H in a harmonic wire: finding a lower bound with a short, complete proof

An electron moves at distance r from a charge 1 fixed at the origin, and at distance ρ from the z axis. A harmonic trap centred on the origin has frequency 0 along z and 4 across. E is the ground-state energy. In atomic units
  H = −∇²/2 + V, with V = 8ρ² − 1/r.
A large variational calculation gives a computed E, which guides the searches but is not used in the proofs. The task is to prove a lower bound without a basis set, and to find an upper bound.

The configurations are 0 ≤ ρ ≤ r. The lowest state is unique and has no nodes, so it is a function of r and ρ. With Δ = ∇²,
  |∇r|² = 1, |∇ρ|² = 1, ∇r·∇ρ = ρ/r, Δr = 2/r, Δρ = 1/ρ.

The local energy of φ = exp(−S) is
  W = Hφ/φ = V + ΔS/2 − |∇S|²/2.
For any state ψ of this form, integration by parts gives ⟨ψ|H − W|ψ⟩ = ∫|∇ψ − ψ∇φ/φ|²/2 ≥ 0, so E ≥ inf W (Barta's inequality). Here S must be finite inside the region. It may have cusps, but no kink across a surface, which would add a delta function to W. To be checked by hand, the proof must be short, so allow at most 15 terms in the numerator of W minus a constant, as one fraction in r and ρ. Limits are for ε → 0⁺. Proved bounds are rounded outwards, the window comes from the printed bounds, and its percentage is rounded up.

A beam search adds simple terms to S one at a time, within that limit, with constants sized from the variational calculation. At each step it keeps up to three forms of S, judged by their gap to the computed E and the length of the numerator, and in all it tries about 80. The steps below retrace the winning form, and show in hindsight that all but the last fall short of the final bound. Each new term is compared with others that are picked afterwards, from those that do clearly worse, or from the best few of those that are too long for the search.

Start with S = αr, for which
  W = (α − 1)/r − α²/2 + 8ρ².
A search over simple configurations finds one that bounds inf W from above.
  At r = 1/ε, ρ = 0 (far away, along the axis), W tends to W₁ = −α²/2.
So inf W ≤ W₁ = −α²/2. Whatever the coefficients, that is at most 0.

Some candidates for a term βf, with all the coefficients optimized (computed):
  f | terms in the numerator | best β | inf W
  ρ² | 4 | 1.3 | 1.86
  ρ²/(0.5 + r)² | 18 | no gain (meaning under about 1% of what is left to gain)
  ln(0.5 + ρ²) | 7 | 0.60 | 1.36
  ρ²/(0.5 + ρ²) | 11 | 0.64 | 0.99
  ρ³/r | 8 | no gain
  ln(0.3 + r² − ρ²) | 15 | no gain
  ln(1 + ρ) | 9 | 0.86 | 0.56
Another candidate within the limit, rρ²/(0.3 + r), does better at this step. But the winning form has f = ρ², for which Δf = 4, so that S = αr + βρ² and
  W = (α − 1)/r + 2β − α²/2 − 2αβρ²/r + 2(4 − β²)ρ².
A search over simple configurations finds one that bounds inf W from above.
  At r = 0.5, ρ = 0.5 (perpendicular to the axis), W is W₁ = −α²/2 − αβ − β²/2 + 2α + 2β.
So inf W ≤ W₁ = 2 − (α + β − 2)²/2. Whatever the coefficients, that is at most 2.

Some candidates for a term γf, with all the coefficients optimized (computed):
  f | terms in the numerator | best γ | inf W
  ρ⁴/(0.3 + r)⁴ | 40 | −0.30 | 2.08
  ρ³/(0.3 + r)² | 36 | −0.43 | 2.13
  ρ⁴/r³ | 11 | −0.055 | 2.02
  rρ²/(1 + r) | 15 | 1.0 | 2.22
  r² | 6 | no gain
The winning form has f = rρ²/(1 + r), for which Δf = 4r/(1 + r) + 6ρ²/(r(1 + r)) − 8ρ²/(1 + r)² + 2rρ²/(1 + r)³, so that S = αr + βρ² + γrρ²/(1 + r).
The optimum has α ≈ 1.15, β ≈ 0.956 and γ ≈ 1.04. To leave room to round the coefficients, aim for E ≥ 2.2.

Round the coefficients to fractions one at a time, optimizing the rest again. Repeat with larger denominators, and keep the shortest proof found. With S = 6r/5 + 37ρ²/40 + 21rρ²/(20(1 + r)),
  ∂S/∂r = 6/5 + 21ρ²/(20(1 + r)) − 21rρ²/(20(1 + r)²) = 3(8 + 16r + 8r² + 7ρ²)/(20(1 + r)²)
  ∂S/∂ρ = 37ρ/20 + 21rρ/(10(1 + r)) = ρ(37 + 79r)/(20(1 + r))
  ΔS = 12/(5r) + 37/10 + 21r/(5(1 + r)) + 63ρ²/(10r(1 + r)) − 42ρ²/(5(1 + r)²) + 21rρ²/(10(1 + r)³)
Multiply W − 2.2 by D = 800r(1 + r)⁴, which is positive, one part at a time:
  D(V − 2.2) = −800 − 4960r − 11840r² − 13760r³ + 6400rρ² − 7840r⁴ + 25600r²ρ² − 1760r⁵ + 38400r³ρ² + 25600r⁴ρ² + 6400r⁵ρ²
  DΔS/2 = 960 + 5320r + 13360r² + 2520ρ² + 17760r³ + 4200rρ² + 11920r⁴ + 1680r²ρ² + 3160r⁵
  D|∇S|²/2 = 9r(8 + 16r + 8r² + 7ρ²)² + 6ρ²(1 + r)(37 + 79r)(8 + 16r + 8r² + 7ρ²) + rρ²(1 + r)²(37 + 79r)²
    = 576r + 2304r² + 1776ρ² + 3456r³ + 11497rρ² + 2304r⁴ + 27304r²ρ² + 1554ρ⁴ + 576r⁵ + 33462r³ρ² + 5313rρ⁴ + 22120r⁴ρ² + 3318r²ρ⁴ + 6241r⁵ρ²
  N = D(W − 2.2) = 160 − 216r − 784r² + 744ρ² + 544r³ − 897rρ² + 1776r⁴ − 24r²ρ² − 1554ρ⁴ + 824r⁵ + 4938r³ρ² − 5313rρ⁴ + 3480r⁴ρ² − 3318r²ρ⁴ + 159r⁵ρ²
W is lowest near r = 0.64, ρ = 0.64, so try simple squares, including some that are small there, along with factors that can't be negative in any configuration, and choose among them by linear programming:
  N = 26(2 − 10r² + 5ρ²)² + (2 − 3r)²(72 + 678ρ² + 960r³ + 340ρ⁴ + 207rρ⁴)/12 + 7(3 − 7r)²/2 + 57ρ²(1 − 2r²)²/2 + (61 + 438r + 272r² + 4635ρ² + 208r³ + 10084rρ² + 6732r²ρ² + 314r³ρ²)(r² − ρ²)/2 + 1/2 + 3r + 5r³ + ρ⁴/6 + 2r⁵ρ² + 7r³ρ⁴/4
In the final forms, every term is a product of squares and of factors that are nonnegative in the allowed ranges, so W ≥ 2.2 everywhere, and E ≥ 2.2.

For an upper bound, try ψ = P exp(−S), with S = αr and P a polynomial. With the parameters optimized (computed), a constant polynomial gives 3.139. Add up to three more terms, one at a time, for as long as each closes at least 5% of the gap to the computed E and leaves the working short.
For the first of them, eight candidates are tried. The best, and a few of those that do clearly worse, would give:
  r: 2.762
  r²: 2.729
  r² − ρ²: 2.936
Keep r².
The other seven are tried for the next term, and are listed in the same way:
  ρ²: 2.646
  rρ²: 2.479
  r² − ρ²: 2.646
Keep rρ².
The other six are tried for the next term, and are listed in the same way:
  r: 2.465
  ρ⁴: 2.438
  ρ²: 2.479
Keep ρ⁴.

Take S = 11r/3 and P = 3 + 24r² − 28rρ² + 8ρ⁴. By the variational principle E ≤ ⟨WP² + |∇P|²/2⟩/⟨P²⟩, where ⟨X⟩ is the mean of X with weight exp(−2S). Here
  W = V + ΔS/2 − |∇S|²/2 = 8/(3r) − 121/18 + 8ρ²
  P² = 9 + 144r² − 168rρ² + 576r⁴ + 48ρ⁴ − 1344r³ρ² + 1168r²ρ⁴ − 448rρ⁶ + 64ρ⁸
  |∇P|²/2 = 1152r² − 4032rρ² + 1568r²ρ² + 3496ρ⁴ − 1792rρ⁴ − 896ρ⁶/r + 512ρ⁶
Averaged over directions, ρ² → 2r²/3, ρ⁴ → 8r⁴/15, ρ⁶ → 16r⁶/35, ρ⁸ → 128r⁸/315 and ρ¹⁰ → 256r¹⁰/693. The radial integral has the weight r², with r from 0 to ∞. Every integrand is then a polynomial times an exponential, and ∫rⁿ exp(−kr) = n!/kⁿ⁺¹.
With the exact means, ⟨P²⟩ ≈ 46.323 and ⟨WP² + |∇P|²/2⟩ ≈ 113.05, which proves E ≤ 2.441.

Together, 2.2 ≤ E ≤ 2.441, a window of 0.241. The continuum starts at 4, so the state is bound, and the window is at most 16% of its binding energy.